A relativistic kinetic energy with a quadratic-plus-quartic potential in three dimensions

(a) A particle in three dimensions has H = √(p² + M²) + V with M = 0 and V = r⁴/2 + 9r² (ħ = c = 1). Enclose its lowest energy E₀.
(b) As in (a), with M = 1.
(c) As in (a), with M = 2.

Bounds are rounded outwards (lower ones down, upper ones up), and Kato's constant is rounded down. Gaps and percentages come from the rounded numbers as printed.

(a) As e^(−t|p|) preserves positivity, Barta's |p| ≥ (|p|φ)/φ holds for φ > 0. On the Poisson kernel b(b² + r²)^(−2), and on its integral over b, |p| acts as −∂/∂b.

Kato's inequality has the constant 2/π > 5/8 here, so |p| ≥ (5/8)/r. With U = V + (5/8)/r,
  r(U − 11/4) = r⁵/2 + 9r³ − 11r/4 + 5/8 = (r − 1/3)²(r³/2 + r²/3 + 9r + 45/8) + r³/6 + 73r²/216 ≥ 0
so E₀ ≥ 11/4 = 2.75.

φ = (1/9 + r²)^(−1) gives |p| ≥ (2/3)/(1/9 + r²). With U = V + (2/3)/(1/9 + r²),
  (9r² + 1)(U − 31/8) = 9r⁶/2 + 163r⁴/2 − 207r²/8 + 17/8 = (r² − 1/6)²(9r²/2 + 75) + 6(r² − 1/12)² + 2r⁴ ≥ 0
so E₀ ≥ 31/8 > 3.87.

φ = (9/25 + r²)^(−2) gives |p| ≥ (9/5 − 5r²/3)/(9/25 + r²). With U = V + (9/5 − 5r²/3)/(9/25 + r²),
  (25r² + 9)(U − 22/5) = 25r⁶/2 + 459r⁴/2 − 212r²/3 + 27/5 = (25/2)r²(r² − 1/5)² + (469/2)(r² − 61/402)² + 13/24120 ≥ 0
so E₀ ≥ 22/5 = 4.4.

Upper bound. The state ψ = e^(−a²r²/2) has ⟨H⟩ = 2a/√π + 15/(8a⁴) + 27/(2a²). That is least near a = 2.91, and a = 3 gives E₀ ≤ 6/√π + 5/216 + 3/2 = 329/216 + 6/√π < 4.91.

So 4.40 ≤ E₀ ≤ 4.91, a gap of 10% of the height above M + min V (4.89). Numerically (uncertified) E₀ ≈ 4.892. On the same scale the lower bounds 2.75, 3.87 and 4.40 miss it by 44%, 21% and 10%, and the upper by 0.37%.

(b) By Cauchy–Schwarz, √(p² + M²) ≥ k|p| + M√(1 − k²) for 0 ≤ k ≤ 1.

Kato's inequality has the constant 2/π > 5/8 here, so |p| ≥ (5/8)/r. With k = 12/13 and U = V + (12/13)((5/8)/r),
  r(U − 21/8) = r⁵/2 + 9r³ − 21r/8 + 15/26 = r(r − 1/3)²(r²/2 + r/3 + 55/6) + (164/27)(r − 3/10)² + r/1080 + 59/1950 ≥ 0
so E₀ ≥ 21/8 + 5/13 = 313/104 > 3.00.

φ = (1/9 + r²)^(−1) gives |p| ≥ (2/3)/(1/9 + r²). With k = 12/13 and U = V + (12/13)((2/3)/(1/9 + r²)),
  (9r² + 1)(U − 11/3) = 9r⁶/2 + 163r⁴/2 − 24r² + 73/39 = (5616/73)(r² − 73/468)² + 9r⁶/2 + 667r⁴/146 ≥ 0
so E₀ ≥ 11/3 + 5/13 = 158/39 > 4.05.

φ = (9/25 + r²)^(−2) gives |p| ≥ (9/5 − 5r²/3)/(9/25 + r²). With k = 24/25 and U = V + (24/25)((9/5 − 5r²/3)/(9/25 + r²)),
  (25r² + 9)(U − 17/4) = 25r⁶/2 + 459r⁴/2 − 261r²/4 + 99/20 = (37845/176)(r² − 22/145)² + 25r⁶/2 + 2547r⁴/176 ≥ 0
so E₀ ≥ 17/4 + 7/25 = 453/100 = 4.53.

Upper bound. The state ψ = e^(−a²r²/2) has ⟨H⟩ ≤ √(3a²/2 + 1) + 15/(8a⁴) + 27/(2a²), by concavity of the root. That is least near a = 2.87, and a = 3 gives E₀ ≤ √58/2 + 5/216 + 3/2 = 329/216 + √58/2 < 5.34.

So 4.53 ≤ E₀ ≤ 5.34, a gap of 20% of the height above M + min V (4.07). Numerically (uncertified) E₀ ≈ 5.072. On the same scale the lower bounds 3.00, 4.05 and 4.53 miss it by 51%, 25% and 13%, and the upper by 6.6%.

(c) Kato's inequality has the constant 2/π > 5/8 here, so |p| ≥ (5/8)/r. With k = 4/5 and U = V + (4/5)((5/8)/r),
  r(U − 19/8) = r⁵/2 + 9r³ − 19r/8 + 1/2 = (r − 1/3)²(r³/2 + r²/3 + 55r/6 + 347/96) + (2125/864)(r − 1/5)² ≥ 0
so E₀ ≥ 19/8 + 6/5 = 143/40 > 3.57.

φ = (1/9 + r²)^(−1) gives |p| ≥ (2/3)/(1/9 + r²). With k = 4/5 and U = V + (4/5)((2/3)/(1/9 + r²)),
  (9r² + 1)(U − 27/8) = 9r⁶/2 + 163r⁴/2 − 171r²/8 + 57/40 = (2565/32)(r² − 2/15)² + 9r⁶/2 + 43r⁴/32 ≥ 0
so E₀ ≥ 27/8 + 6/5 = 183/40 > 4.57.

φ = (1/4 + r²)^(−2) gives |p| ≥ (3/2 − 2r²)/(1/4 + r²). With k = 4/5 and U = V + (4/5)((3/2 − 2r²)/(1/4 + r²)),
  (4r² + 1)(U − 15/4) = 2r⁶ + 73r⁴/2 − 62r²/5 + 21/20 = (r² − 1/6)²(2r² + 7769/210) + (6/35)(r² − 13/36)² ≥ 0
so E₀ ≥ 15/4 + 6/5 = 99/20 = 4.95.

Upper bound. The state ψ = e^(−a²r²/2) has ⟨H⟩ ≤ √(3a²/2 + 4) + 15/(8a⁴) + 27/(2a²), by concavity of the root. That is least near a = 2.96, and a = 3 gives E₀ ≤ √70/2 + 5/216 + 3/2 = 329/216 + √70/2 < 5.71.

So 4.95 ≤ E₀ ≤ 5.71, a gap of 22% of the height above M + min V (3.52). Numerically (uncertified) E₀ ≈ 5.520. On the same scale the lower bounds 3.57, 4.57 and 4.95 miss it by 55%, 27% and 16%, and the upper by 5.4%.